Bottom of the lowest band, from local energies, in a hexagonal lattice with space group P6̄m2

A particle in the infinite continuum has H = −∇² + V, where

V = −0.1 C₁ − 0.05 C₂
C₁ = cos z
C₂ = [sin x − sin y − sin(x − y)] cos z

The coordinates are the phases bᵢ·r of the cell's reciprocal basis, so ∇² = ∂x² + ∂x∂y + ∂y² + 0.5∂z², with energies in units of ħ²b₁²/2m. Reciprocal vectors G = (h, j, l) have integer entries, and |G|² = h² + hj + j² + 0.5l². Bound the least energy E₀, which is measured from V's mean.

Bounds are rounded outwards (lower ones down, upper ones up). Percentages come from the printed numbers.

Term by term V ≥ −(0.1×1 + 0.05×3) = −0.25, and subdividing the cell proves V ≥ v = −0.23. To improve on E₀ ≥ −0.23, write H = (∇ + ∇S)†·(∇ + ∇S) + ε, with S real and periodic. Here ε = V + ∇²S − |∇S|² is the local energy of exp(−S). The first term is nonnegative and annihilates exp(−S), so min ε ≤ E₀ ≤ max ε (Barta).

Build S from C₁ and C₂. Each symmetrized wave C below has −∇²C = tC, so its coefficient in ∇Cᵢ·∇Cⱼ is that in CᵢCⱼ times (tᵢ + tⱼ − t)/2.

wave | t | size at most
C₁ | 0.5 | 1
C₂ | 1.5 | 3
C₃ = cos x + cos y + cos(x − y) | 1 | 3
C₄ = sin x − sin y − sin(x − y) | 1 | 3
C₅ = cos 2z | 2 | 1
C₆ = cos(2x − y) + cos(x − 2y) + cos(x + y) | 3 | 3
C₇ = [cos x + cos y + cos(x − y)] cos 2z | 3 | 3
C₈ = [sin x − sin y − sin(x − y)] cos 2z | 3 | 3
C₉ = cos 2x + cos 2y + cos(2x − 2y) | 4 | 3
C₁₀ = [cos(2x − y) + cos(x − 2y) + cos(x + y)] cos 2z | 5 | 3
C₁₁ = [cos 2x + cos 2y + cos(2x − 2y)] cos 2z | 6 | 3

C₁² = 1/2 + (1/2) C₅, so |∇C₁|² = 1/4 − (1/4) C₅
C₁C₂ = (1/2) C₄ + (1/2) C₈, so ∇C₁·∇C₂ = (1/4) C₄ − (1/4) C₈
C₂² = 3/4 − (1/2) C₃ + (3/4) C₅ + (1/2) C₆ − (1/2) C₇ − (1/4) C₉ + (1/2) C₁₀ − (1/4) C₁₁, so |∇C₂|² = 9/8 − (1/2) C₃ + (3/8) C₅ + (1/8) C₉ − (1/2) C₁₀ + (3/8) C₁₁

For S = s₁C₁ + s₂C₂, ε has mean −0.25 s₁² − 1.125 s₂², and its terms include C₁ times −0.1 − 0.5 s₁ and C₂ times −0.05 − 1.5 s₂.

The coefficients −0.2 and −1/30 would make ∇²S cancel V. Tuned for a term-by-term estimate, S = −0.2 C₁ − 0.033 C₂ gives
ε = −0.011225125 − 0.0005 C₂ + 0.0005445 C₃ − 0.0033 C₄ + 0.009591625 C₅ + 0.0033 C₈ − 0.000136125 C₉ + 0.0005445 C₁₀ − 0.000408375 C₁₁.
The waves add up to at most 0.03580 in size, so E₀ ≥ −0.0471.

Tuned for the true minimum, S = −0.15 C₁ − 0.035 C₂ gives
ε = −0.007003125 − 0.025 C₁ + 0.0025 C₂ + 0.0006125 C₃ − 0.002625 C₄ + 0.005165625 C₅ + 0.002625 C₈ − 0.000153125 C₉ + 0.0006125 C₁₀ − 0.000459375 C₁₁.
At (π, π/2, 0), ε ≈ −0.0312, and subdivision proves −0.0320 ≤ ε ≤ 0.032 everywhere.

Since min ε is concave in S, it can be maximized numerically, and then proved by subdivision. The listed waves join S in order of their terms' sizes in the last ε above. The shortfall is measured from the upper end of −0.0111306 ≤ E₀ ≤ −0.0111305, which Ritz's method and a Schur complement give in 804 fully symmetric functions (the ground state is positive, so it has that symmetry).

waves in S | rounded coefficients of C₁, C₂ | E₀ ≥ | relative shortfall | time
C₁ and C₂ | −0.15, −0.035 | −0.0320 | 187% | 51 ms
+ C₄, C₈ | −0.18, −0.030 | −0.0207 | 86% | 0.2 s
+ C₃, C₅, C₁₀ | −0.20, −0.033 | −0.0130 | 17% | 0.3 s
+ C₆, C₇, C₉, C₁₁ | −0.20, −0.033 | −0.01206 | 8.4% | 1.4 s
+ 11 more from the previous row's ε | −0.20, −0.033 | −0.011226 | 0.86% | 0.6 s

The dual of the first row minimizes the energy over densities subject only to the uncertainty relation ⟨−∇²⟩ ≥ (1/16) ⟨C₁⟩²/⟨1/4 − (1/4) C₅⟩ and those for other mixtures of C₁ and C₂. These means are uncertified:

mean of | relaxed density | ground state
C₁ | 0.39 | 0.19
C₂ | 0.34 | 0.05
−∇² | 0.024 | 0.011

Second-order perturbation theory gives −0.1²×(1/2)/0.5 − 0.05²×(3/4)/1.5 ≈ −0.01125, which is provably too low, by about 1.1% of |E₀|.